Ising model on the hcp lattice, with J₁, J₁′, W and h

The infinite hcp lattice consists of the integer points (x, y, z) with x − y ≡ 0 mod 3 for even z and x − y ≡ 1 mod 3 for odd z, with metric R² = x² + xy + y² + 2z². Each site has a spin σ = ±1, and H = Σ J σᵢσⱼ + Σ W σᵢσⱼσₖ − Σ h σᵢ, counting each pair once, with couplings labelled by symmetry class. W acts on every image of the right triangle (0,0,0), (1,1,0), (0,2,1) (12 per site).

class | R² | example | pairs per site
1 | 3 | (0,0,0) to (1,1,0), Δz = 0 | 3
1′ | 3 | (0,0,0) to (1,0,1), Δz = ±1 | 3

Bound the ground-state energy per site, E₀, for (J₁, J₁′, W, h) = (3, −1, 1, 3), (5, −1, −1, 1), (5, 2, 1, 11), (6, 5, 2, 19) and (6, −1, 2, 32).

With spatial averages M = ⟨σ⟩, C = ⟨σᵢσⱼ⟩ and T = ⟨σᵢσⱼσₖ⟩, the energy per site is E = 3J₁C₁ + 3J₁′C₁′ + 12WT − hM. An inequality that holds in every state of a small cluster can be averaged over all the cluster's symmetry images. That makes it a linear constraint on these moments in any configuration, periodic or not. Below, a, b, c, … are the values on a cluster's sites, in order, and brackets give the classes of their pairs. Each step adds a constraint that the last optimum violates, and minimizes E again. The steps were picked from a wider search, with the final certificate known.

For (3, −1, 1, 3), E = −3M + 9C₁ − 3C₁′ + 12T. Term by term, E ≥ −27 at the moments (M, C₁, C₁′, T) = (1, −1, 1, −1).
On the pair a (0,0,0), b (1,1,0) [in class 1], L₁ = ⟨(1−a)(1−b)⟩ = 1 − 2M + C₁ ≥ 0. It was −2 at the last optimum; now linear programming gives E ≥ −24 at (0, −1, 1, −1).
On the equilateral triangle a (0,0,0), b (1,1,0), c (−1,2,0) [all pairs in class 1], ⟨(a+b+c)²⟩ = 3 + 6C₁ ≥ 1, as the sum is odd, so L₂ = 1 + 3C₁ ≥ 0. It was −2; now E ≥ −19 at (1/3, −1/3, 1, −1).
On (0,0,0), (1,1,0), (1,0,1) [ab in class 1; ac, bc in 1′], (a+b−c)² ≥ 1 gives L₃ = 1 + C₁ − 2C₁′ ≥ 0. It was −4/3; now E ≥ −17 at (1/3, −1/3, 1/3, −1).
On (0,0,0), (1,1,0), (0,2,1) [bc in class 1′; abc in T], ⟨(1−a)(1−b)(1+c) + (1−a)(1+b)(1−c)⟩ = 2 − 2M − 2C₁′ + 2T, so L₄ = 1 − M − C₁′ + T ≥ 0. It was −2/3; now E ≥ −15 at (1/3, −1/3, −1/3, −1).
On the square a (0,0,0), b (1,1,0), c (−1,1,1), d (0,2,1), add these lines, whose means follow the arrows:
  ab + cd → 2C₁
  abc + abd + acd + bcd → 4T
Over 2⁴ states the least sum is −2, so L₅ = 1 + C₁ + 2T ≥ 0. It was −4/3; now E ≥ −9 at (1/3, −1/3, 1/3, −1/3).
On a (2,−1,0), b (0,0,0), c (3,0,0), d (1,1,0), e (1,0,1), add:
  2e − (a + d) − 2b → −2M
  2(ab + ad + bd) + ac + cd → 8C₁
  −(ae + de) − 2be → −4C₁′
  ace + cde → 2T
Over 2⁵ states the least sum is −4, so L₆ = 2 − M + 4C₁ − 2C₁′ + T ≥ 0. It was −2/3; now E ≥ −42/5 at (2/5, −1/5, 1/5, −2/5).
On a (0,0,0), b (1,1,0), c (−1,2,0), d (1,0,1), e (0,2,1), add:
  −(a + c + d + e) → −4M
  2(abe + bcd) + acd + ace + ade + cde → 8T
Over 2⁵ states the least sum is −4, so L₇ = 1 − M + 2T ≥ 0. It was −1/5; now E ≥ −57/7 at (1/7, −1/7, 3/7, −3/7).
The certificate is E + 57/7 = (3/14)L₃ + (51/14)L₅ + (9/7)L₆ + (12/7)L₇, in which no term is negative. From above, a search of periodic cells suggests σ = −1 only where 2x − 4y + 7z ≡ 0, 1, 2, 3, 6, 11 mod 14 (14-site cell). Per cell 24 of 42 and 12 of 42 pairs are antiparallel, which matches the optimum, so E₀ = −57/7.
Relative to the ordering energy (a uniformly random configuration’s energy minus this one’s), 57/7, the gap went 232%, 195%, 133%, 109%, 84%, 11%, 3.2%, 0, and dropping one constraint reopens it to 60% (L₅), 11% (L₆) or 3.2% (L₇). Dropping just L₃ costs nothing. The simpler choice of σ = −1 only where x + y + 3z ≡ 0, 2 mod 6 (12-site cell) has moments (1/3, −1/9, 1/9, −1/3), so the certificate's nonzero terms are L₃ = 2/3, L₅ = 2/9 and L₆ = 2/3, and it lies (3/14)·(2/3) + (51/14)·(2/9) + (9/7)·(2/3) = 38/21 above the lower bound.

For (5, −1, −1, 1), E = −M + 15C₁ − 3C₁′ − 12T. With L₁ to L₇, E ≥ −55/3 at (1/3, −1/3, 1/3, 1).
On the sites of L₅, add:
  ab + cd → 2C₁
  −(abc + abd + acd + bcd) → −4T
Over 2⁴ states the least sum is −2, so L₈ = 1 + C₁ − 2T ≥ 0. It was −4/3; now E ≥ −31/3 at (1/3, −1/3, 1/3, 1/3).
On the tetrahedron a (0,0,0), b (1,1,0), c (−1,2,0), d (1,0,1), add:
  −(a + b) → −2M
  2ab + ac + bc → 4C₁
  −(ad + bd) → −2C₁′
  −(acd + bcd) → −2T
Over 2⁴ states the least sum is −2, so L₉ = 1 − M + 2C₁ − C₁′ − T ≥ 0. It was −2/3; now E ≥ −29/3 at (−1/3, −1/3, 1/3, 1/3).
On a (2,−1,0), b (0,0,0), c (3,0,0), d (1,1,0), e (−1,2,0), f (1,0,1), add:
  a + b − 2f → 0
  2(ab + ad + bd) + ac + be + cd + de → 10C₁
  −(af + bf) → −2C₁′
  −(acf + bef + cdf + def) → −4T
Over 2⁶ states the least sum is −4, so L₁₀ = 2 + 5C₁ − C₁′ − 2T ≥ 0. It was −2/3; now E ≥ −59/7 at (−1/7, −1/7, 3/7, 3/7).
The certificate is E + 59/7 = (1/14)L₃ + (51/14)L₈ + L₉ + (13/7)L₁₀. Take σ = +1 only where 2x − 4y + 7z ≡ 0, 1, 2, 3, 6, 11 mod 14 (14-site cell). Per cell 24 of 42 and 12 of 42 pairs are antiparallel, which matches the optimum, so E₀ = −59/7.
Relative to the ordering energy, 59/7, the gap went 118%, 23%, 15%, 0, and dropping one constraint reopens it to 0.85% (L₃), 47% (L₈), 6.8% (L₉) or 15% (L₁₀). As T = 3/7 − (1/14)L₃ − (9/14)L₈ + (1/7)L₁₀, any configuration within ε of E₀ has 3/7 − ε ≤ T ≤ 3/7 + (1/13)ε.

For (5, 2, 1, 11), E = −11M + 15C₁ + 6C₁′ + 12T. With L₁ to L₁₀, E ≥ −56/3 at (1/3, −1/3, −1, −1/3).
On the sites of L₃, (a+b+c)² ≥ 1 gives L₁₁ = 1 + C₁ + 2C₁′ ≥ 0. It was −4/3; now E ≥ −44/3 at (1/3, −1/3, −1/3, −1/3).
On the regular octahedron a (0,0,0), b (1,1,0), c (−1,2,0), d (1,0,1), e (−1,1,1), f (0,2,1), add:
  −2(a + b + c + d + e + f) → −12M
  2(ab + ac + bc + de + df + ef) → 12C₁
  2(ad + ae + bd + bf + ce + cf) → 12C₁′
  abe + abf + acd + acf + adf + aef + bcd + bce + bde + bef + cde + cdf → 12T
Over 2⁶ states the least sum is −8, so L₁₂ = 2 − 3M + 3C₁ + 3C₁′ + 3T ≥ 0. It was −2; now E ≥ −436/45 at (11/45, −11/45, 1/5, −17/45).
On the sites of L₁₀, add:
  2f − (a + b) → 0
  2(ab + ad + bd) + ac + be + cd + de → 10C₁
  −(af + bf) → −2C₁′
  acf + bef + cdf + def → 4T
Over 2⁶ states the least sum is −4, so L₁₃ = 2 + 5C₁ − C₁′ + 2T ≥ 0. It was −8/45; now E ≥ −29/3 at (1/3, −2/9, 2/9, −1/3).
On a (0,0,0), b (1,1,0), c (−1,2,0), d (2,2,0), e (0,3,0), f (1,0,1), g (2,1,1), k (0,2,1), add:
  −(a + c + d + e + f + g) − 2b → −8M
  2(ab + bd + ce + fg) + bc + be + fk + gk → 12C₁
  −(bf + bg + ck + ek) → −4C₁′
  acf + ack + afk + bcf + beg + deg + dek + dgk → 8T
Over 2⁸ states the least sum is −8, so L₁₄ = 2 − 2M + 3C₁ − C₁′ + 2T ≥ 0. It was −2/9; now E ≥ −28/3 at (1/3, −1/3, 1/9, −1/9).
The certificate is E + 28/3 = (8/3)L₁₂ + (1/2)L₁₃ + (3/2)L₁₄. Take σ = −1 only where x ≡ 0 mod 3 (6-site cell). Per cell 12 of 18 and 8 of 18 pairs are antiparallel, which matches the optimum, so E₀ = −28/3.
Relative to the ordering energy, 28/3, the gap went 100%, 57%, 3.8%, 3.6%, 0, and dropping one constraint reopens it to 57% (L₁₂), 2.4% (L₁₃) or 3.6% (L₁₄). For general couplings the multipliers are (3J₁ + J₁′ − 28W + h)/2 on L₆, (3J₁ + 5J₁′ − 20W + h)/6 on L₁₂, (12W − h)/2 on L₁₃ and (24W − 3J₁ − 3J₁′)/2 on L₁₄. Varying h alone, the proof holds for 11 ≤ h ≤ 12.

For (6, 5, 2, 19), E = −19M + 18C₁ + 15C₁′ + 24T. With L₁ to L₁₄, E ≥ −496/33 at (7/33, −7/33, 5/33, −13/33).
On a (2,−1,0), b (0,0,0), c (3,0,0), d (1,1,0), e (−1,2,0), f (2,2,0), g (0,3,0), k (1,0,1), l (2,1,1), m (0,2,1), add:
  −4d → −4M
  2(kl + km + lm) + ad + bd + cd + de + df + dg → 12C₁
  ak + bk + cl + em + fl + gm → 6C₁′
  2(ack + acl + bek + bem + fgl + fgm) + adl + akl + bdm + bkm + cdk + ckl + dek + dfm + dgl + ekm + flm + glm → 24T
Over 2¹⁰ states the least sum is −10, so L₁₅ = 5 − 2M + 6C₁ + 3C₁′ + 12T ≥ 0. It was −32/33; now E ≥ −784/53 at (19/53, −25/159, 9/53, −17/53).
On the sites of L₇, add:
  −(d + e) − 2(a + b + c) → −8M
  2ac + ab + bc → 4C₁
  ad + bd + be + ce → 4C₁′
  abe + ade + bcd + cde → 4T
Over 2⁵ states the least sum is −4, so L₁₆ = 1 − 2M + C₁ + C₁′ + T ≥ 0. It was −4/159; now E ≥ −44/3 at (1/3, −5/27, 13/81, −25/81).
The certificate is E + 44/3 = (7/3)L₁₂ + L₁₅ + 5L₁₆. Take σ = −1 only where x + y + 3z ≡ 0, 2 mod 6 (12-site cell). Per cell 20 of 36 and 16 of 36 pairs are antiparallel, and the moments are (1/3, −1/9, 1/9, −1/3), so E₀ = −44/3.
Relative to the ordering energy, 44/3, the gap went 2.5%, 0.86%, 0, and dropping one constraint reopens it to 12% (L₁₂), 2.5% (L₁₅) or 0.86% (L₁₆). The simpler choice of σ = −1 only where x ≡ 0 mod 3 (6-site cell) has moments (1/3, −1/3, 1/9, −1/9), so the certificate's nonzero term is L₁₅ = 4/3, and it lies 4/3 above the lower bound.

For (6, −1, 2, 32), E = −32M + 18C₁ − 3C₁′ + 24T. With L₁ to L₁₆, E ≥ −259/11 at (5/11, −1/11, 3/11, −3/11).
On a (2,−1,0), b (0,0,0), c (3,0,0), d (1,1,0), e (−1,2,0), f (2,2,0), g (0,3,0), k (3,−1,1), l (1,0,1), m (−1,1,1), o (2,1,1), p (0,2,1), r (1,3,1), add:
  −2(l + o + p) − 3(a + b + c + e + f + g) − 6(k + m + r) − 14d → −56M
  −4(dl + do + dp) → −12C₁′
  3(adk + bdm + cdk + dem + dfr + dgr + dkl + dko + dlm + dmp + dor + dpr) + 2(acl + aco + alo + bel + bep + blp + clo + elp + fgo + fgp + fop + gop) + ado + ako + bdp + bmp + cdl + ckl + del + dfp + dgo + elm + fpr + gor → 72T
Over 2¹³ states the least sum is −44, so L₁₇ = 11 − 14M − 3C₁′ + 18T ≥ 0. It was −12/11; now E ≥ −159/7 at (3/7, −1/7, 5/21, −5/21).
On the sites of L₁₇, add:
  −2(a + b + c + e + f + g + k + m + r) − 6(l + o + p) − 10d → −46M
  2(lo + lp + op) + ad + bd + cd + de + df + dg + kl + ko + lm + mp + or + pr → 18C₁
  2(dl + do + dp) + al + bl + co + ep + fo + gp → 12C₁′
  acl + aco + adk + ako + bdm + bel + bep + bmp + cdk + ckl + dem + dfr + dgr + elm + fgo + fgp + fpr + gor → 18T
Over 2¹³ states the least sum is −22, so L₁₈ = 11 − 23M + 9C₁ + 6C₁′ + 9T ≥ 0. It was −6/7; now E ≥ −959/43 at (19/43, −5/43, 15/43, −9/43).
On the sites of L₁₇, add:
  −2(a + b + c + e + f + g + k + m + r) − 4(d + l + o + p) → −34M
  2(ab + cf + eg + lo + lp + op) + ad + bd + cd + de + df + dg + kl + ko + lm + mp + or + pr → 24C₁
  −(al + bl + co + ep + fo + gp) → −6C₁′
  acl + aco + adk + ako + bdm + bel + bep + bmp + cdk + ckl + dem + dfr + dgr + elm + fgo + fgp + fpr + gor → 18T
Over 2¹³ states the least sum is −22, so L₁₉ = 11 − 17M + 12C₁ − 3C₁′ + 9T ≥ 0. It was −36/43; now E ≥ −1505/69 at (1/3, −11/69, 35/207, −67/207).
On a (2,−1,0), b (0,0,0), c (3,0,0), d (1,1,0), e (−1,2,0), f (2,2,0), g (0,3,0), k (2,−2,1), l (0,−1,1), m (1,0,1), o (4,0,1), p (2,1,1), r (0,2,1), s (3,2,1), t (−2,3,1), u (−1,4,1), add:
  −(a + b + c + e + f + g + k + l + o + s + t + u) − 2d − 6(m + p + r) → −32M
  4(mp + mr + pr) + 3(ad + bd + cd + de + df + dg) + 2(ab + cf + eg + km + lm + op + ps + rt + ru) → 48C₁
  ak + bl + co + et + fs + gu − 2(dm + dp + dr) → 0, in class 1′
  ap + br + cm + em + fr + gp − (al + bk + cs + eu + fo + gt) → 0, in a further class 2, with R² = 6
  2(acm + acp + akl + alm + bem + ber + bkl + bkm + cos + cps + eru + etu + fgp + fgr + fop + fos + grt + gtu) + abk + abl + adp + bdr + cdm + cfo + cfs + dem + dfr + dgp + egt + egu → 48T
Over 2¹⁶ states the least sum is −32, so L₂₀ = 2 − 2M + 3C₁ + 3T ≥ 0. It was −8/69; now E ≥ −1841/85 at (31/85, −11/85, 1/5, −5/17).
The certificate is E + 1841/85 = (127/255)L₁₇ + (62/255)L₁₈ + (84/85)L₁₉ + (112/85)L₂₀. Take σ = −1 only at (0,0,0), (1,3,1), with periods (0,0,2), (2,2,0), (−2,4,0) (8-site cell). Per cell 12 of 24 and 8 of 24 pairs are antiparallel, and the moments are (1/2, 0, 1/3, −1/6), so −1841/85 ≤ E₀ ≤ −21. The gap, (112/85)·(1/2) = 56/85, comes from L₂₀ = 1/2. The search did not close it.
Relative to the ordering energy, 21, the gap went 12%, 8.2%, 6.2%, 3.9%, 3.1%, and dropping one constraint widens it to 4.3% (L₁₇), 3.6% (L₁₈), 6.2% (L₁₉) or 3.9% (L₂₀). The simpler choice of σ = −1 only where x ≡ 0 mod 3 (6-site cell) has moments (1/3, −1/3, 1/9, −1/9), so the certificate's nonzero term is L₁₇ = 4, and it lies (127/255)·4 = 508/255 above the lower bound.

The searches whose results were kept took 4 s.